Weighted Anderson clusters for the spin-(½, 3/2, ½) Heisenberg triangular tube

Each cell n ∈ ℤ has spins aₙ, bₙ and cₙ of lengths ½, 3/2 and ½ (ħ = 1), and

H = Σₙ [aₙ·aₙ₊₁ + bₙ·bₙ₊₁ + cₙ·cₙ₊₁ + aₙ·bₙ + bₙ·cₙ + aₙ·cₙ].

Bound the ground-state energy per cell, e, by sharing each coupling among its copies in a finite cluster, equally and then optimally.

Gaps come from the printed, rounded bounds.

If the translates of K add up to H, then e is at least K's lowest level. All bounds are verified and rounded outwards. On the consecutive sites a₁, b₁, c₁, a₂, b₂, c₂ (written a₁…c₂), equal shares give

K = a₁·a₂ + b₁·b₂ + c₁·c₂ + (1/2) (a₁·b₁ + a₂·b₂ + b₁·c₁ + b₂·c₂ + a₁·c₁ + a₂·c₂).

The lowest sectors of K begin at −6.054 for total spin 0 (6 multiplets), −5.290 for 1 (14), −3.936 for 2 (15) and −1.969 for 3 (11). The lowest is a root of 4λ⁴ + 56λ³ + 265λ² + 483λ + 264. So e ≥ −6.054.

On b₁…b₃, equal shares give

K = a₂·a₃ + (1/2) (b₁·b₂ + b₂·b₃ + a₂·b₂ + a₃·b₃ + b₁·c₁ + b₂·c₂) + c₁·c₂ + a₂·c₂.

The lowest sectors of K begin at −5.044 for total spin ½ (29 multiplets), −5.433 for 3/2 (46), −4.309 for 5/2 (45) and −2.806 for 7/2 (32). So e ≥ −5.433.

The lowest multiplet has ⟨a₂·b₂⟩ = −0.75 and ⟨a₃·b₃⟩ = −0.87; ⟨b₁·c₁⟩ = −0.87 and ⟨b₂·c₂⟩ = −0.75. To first order, moving part of a positive coupling to a copy with a higher mean raises the level. Optimizing and rounding gives

K = a₂·a₃ + 0.5 b₁·b₂ + 0.5 b₂·b₃ + c₁·c₂ + 0.75 a₂·b₂ + 0.25 a₃·b₃ + 0.25 b₁·c₁ + 0.75 b₂·c₂ + a₂·c₂.

The lowest sectors of K begin at −4.643 for total spin ½, −5.3964 for 3/2, −4.527 for 5/2 and −3.391 for 7/2. So e ≥ −5.397. This cluster's −5.396 in the table below uses the shares before rounding.

Matrix-product states of bond dimension χ give e ≤ −4.599 (χ = 2), −4.740 (χ = 4), −4.873 (χ = 8), −4.919 (χ = 16), −4.930 (χ = 32) and −4.933 (χ = 48). For 8 of the 15 clusters tried, picked by their results, the table has the lower bound with equal shares, that level's total spin, and the bound with optimized shares. A gap is the distance to −4.933 as a fraction of |e| ≈ 4.933.

cluster | spins | states | equal shares | total spin | gap | optimized | gap | time
a₁…c₂ | 6 | 256 | −6.054 | 0 | 23% | −6.054 | 23% | 0.02 s
b₁…b₃ | 7 | 1024 | −5.433 | 3/2 | 10% | −5.396 | 9.4% | 0.09 s
c₁…a₄ | 8 | 1024 | −5.711 | 0 | 16% | −5.663 | 15% | 0.2 s
a₁…b₃ | 8 | 2048 | −5.393 | 1 | 9.3% | −5.296 | 7.4% | 0.3 s
b₁…c₃ | 8 | 2048 | −5.393 | 1 | 9.3% | −5.296 | 7.4% | 0.3 s
b₁…a₄ | 9 | 4096 | −5.271 | 3/2 | 6.9% | −5.188 | 5.2% | 0.5 s
b₁…b₄ | 10 | 16384 | −5.349 | 0 | 8.4% | −5.164 | 4.7% | 2 s
c₁…a₅ | 11 | 16384 | −5.232 | 3/2 | 6.1% | −5.149 | 4.4% | 2 s

So −5.149 ≤ e ≤ −4.933. The lower bound comes from the row c₁…a₅, whose shares are listed below. Optimized, b₁…a₄ already beats the −5.232 of eleven spins with equal shares.

On c₁…a₅, the rounded shares below, listed from left to right, prove e ≥ −5.149. At the optimum, some state of the lowest level gives all copies of a term one mean. The means are uncertified.

term | copies' means at equal shares | new shares | common mean at the optimum | trial state
aₙ·aₙ₊₁ | −0.41, −0.34, −0.41 | 0.26, 0.48, 0.26 | −0.373 | −0.352
bₙ·bₙ₊₁ | −2.84, −2.84 | 0.5, 0.5 | −2.770 | −2.590
cₙ·cₙ₊₁ | −0.41, −0.34, −0.41 | 0.26, 0.48, 0.26 | −0.373 | −0.352
aₙ·bₙ | −1.02, −0.80, −0.88 | 0.06, 0.71, 0.23 | −0.911 | −0.918
bₙ·cₙ | −0.88, −0.80, −1.02 | 0.23, 0.71, 0.06 | −0.912 | −0.918
aₙ·cₙ | 0.18, 0.18, 0.18 | 0.2, 0.6, 0.2 | 0.191 | 0.196

Periodic rings have the uncertified energies per cell −3.7485 for 3 cells (above [−5.149, −4.933]) and −5.1027 for 4 (inside).

With coupling J on aₙ·cₙ, the cluster b₁…b₃ has these rounded best shares. The upper bounds use χ ≤ 16.

J | equal-share bound | shares of bₙ·bₙ₊₁ | aₙ·bₙ | bₙ·cₙ | e ≥ | e ≤
0.25 | −5.541 | 0.5, 0.5 | 0.75, 0.25 | 0.25, 0.75 | −5.505 | −5.079
0.5 | −5.499 | 0.5, 0.5 | 0.75, 0.25 | 0.25, 0.75 | −5.463 | −5.024
1.5 | −5.405 | 0.5, 0.5 | 0.75, 0.25 | 0.25, 0.75 | −5.367 | −4.829
2 | −5.736 | 0.5, 0.5 | 0.75, 0.25 | 0.25, 0.75 | −5.399 | −4.779